How many s, p and d electrons does Fe¹⁴⁺ have?

Fe¹⁴⁺ (magnesium-like iron) has 12 electrons and a fixed nucleus, with H = Σᵢ(−½∇ᵢ² − 26/rᵢ) + W (continuum, nonrelativistic, atomic units), where W sums 1/rᵢⱼ over 66 pairs. Let n count the electrons with orbital angular momentum l. Bound ⟨n⟩ in an exact ground state, of energy E.

Bounds are rounded outwards (lower ones down, upper ones up). The gap and percentages come from the printed numbers.

The Hartree–Fock determinant [Ne] 3s² ¹S gives E ≤ −1174.0. So for any number t, a lower bound L on H + tn gives, in the ground state, t⟨n⟩ ≥ L − E ≥ L + 1174.0. Smearing the 12 electrons to Gaussians of width s lowers their repulsion, and their difference from a screening charge (charges q shaped like exp(−r²/a²)) has a positive Coulomb energy. Dropping that square gives Onsager's inequality W ≥ Σᵢu(rᵢ) − D, with u(r) = maxₛ[Σq erf(r/√(a² + s²))/r − 1/(√(2π)s)] and D = ΣΣqq′/√(π(a² + a′²)). That leaves independent electrons, whose lowest levels we add up. At t = 0, (q, a) = (1.8, 0.061), (6.5, 0.19), (3.6, 0.51) gives D ≤ 248.95 (the unrounded sum of self-energies near 21.2, 88.7, 10.1 and cross terms near 66.2, 14.2, 48.5). At a few radii, with one term for each Gaussian and the smeared electron's self-energy last, adding the terms as rounded:

r | best s | u(r) | screened charge 26 − ru
0.05 | 0.047 | 23.1 + 36.7 + 7.9 − 8.5 = 59.2 | 23.0
0.1 | 0.063 | 16.1 + 33.8 + 7.8 − 6.3 = 51.4 | 20.9
0.2 | 0.10 | 8.9 + 26.4 + 7.4 − 4.0 = 38.7 | 18.3
0.5 | 0.24 | 3.58 + 12.73 + 5.69 − 1.66 = 20.34 | 15.8
1 | 0.50 | 1.79 + 6.45 + 3.43 − 0.80 = 10.87 | 15.1
2 | 1.0 | 0.90 + 3.23 + 1.78 − 0.40 = 5.51 | 15.0

Lower bounds on the filled levels of −½∇² − 26/r + u are 1s² −280.33, 2s² −48.40, 2p⁶ −44.89, 3s² −17.32, so E ≥ −961.44 − 248.95 ≥ −1210.4. That gap, 36.4 or 3.1% of the upper bound's size, gets divided by t, so t can't be small, while a large t distorts the atom.

The term tn shifts every level of one l by t, so t > 0 bounds the count from below and t < 0 from above. Each time the screening is refitted and the levels are refilled. An l that the determinant leaves empty is only lowered. The table has the best t of a round series, and, if that gives information, a smaller and a larger one.

l | t | L | count
s | 15 | −1148.1 | ≥ 1.7
s | 30 | −1088.1 | ≥ 2.8
s | 70 | −1002.2 | ≥ 2.4
s | −15 | −1300.4 | ≤ 8.5
s | −30 | −1390.4 | ≤ 7.3
s | −70 | −1771.3 | ≤ 8.6
p | 15 | −1120.4 | ≥ 3.5
p | 30 | −1030.4 | ≥ 4.7
p | 70 | −1006.8 | ≥ 2.3
p | −15 | −1328.1 | ≤ 10.3
p | −30 | −1448.1 | ≤ 9.2
p | −70 | −1842.2 | ≤ 9.6
d | −15 | −1234.5 | ≤ 4.1
d | −30 | −1264.5 | ≤ 3.1
d | −70 | −1622.0 | ≤ 6.4

With the s levels lowered by 30, (q, a) = (1.8, 0.061), (6.4, 0.19), (3.6, 0.5) gives D ≤ 245.80 and, per electron, the lower bounds 1s² −310.72, 2s² −78.65, 3s² −47.45, 2p⁶ −45.16, so H + tn ≥ −1144.60 − 245.80 ≥ −1390.4. The filling is that of t = 0. Hence the s count is ≤ (−1390.4 + 1174.0)/(−30) ≤ 7.3.

With the p levels lowered by 30, (q, a) = (1.9, 0.062), (6.4, 0.19), (3.7, 0.49) gives D ≤ 255.94 and, per electron, the lower bounds 1s² −279.30, 2p⁶ −74.32, 2s² −47.89, 3p² −45.93, so H + tn ≥ −1192.16 − 255.94 ≥ −1448.1. Compared with t = 0, the filling has 2 more in 3p, with 2 fewer in 3s. Hence the p count is ≤ (−1448.1 + 1174.0)/(−30) ≤ 9.2.

With the d levels lowered by 30, (q, a) = (1.8, 0.061), (6.3, 0.19), (3.8, 0.45) gives D ≤ 253.75 and, per electron, the lower bounds 1s² −279.91, 2s² −47.96, 2p⁶ −44.44, 3d² −44.15, so H + tn ≥ −1010.68 − 253.75 ≥ −1264.5. Compared with t = 0, the filling has 2 more in 3d, with 2 fewer in 3s. Hence the d count is ≤ (−1264.5 + 1174.0)/(−30) ≤ 3.1.

Taking the best rows, and that each count lies between 0 and 12:

l | determinant | certified
s | 2 + 2 + 2 | 2.8 to 7.3
p | 6 | 4.7 to 9.2
d | 0 | 0.0 to 3.1

The lower bounds account for 7.5 of the 12 electrons, or 63%. The table shows a positive mean count for s and p, and leaves that open for d.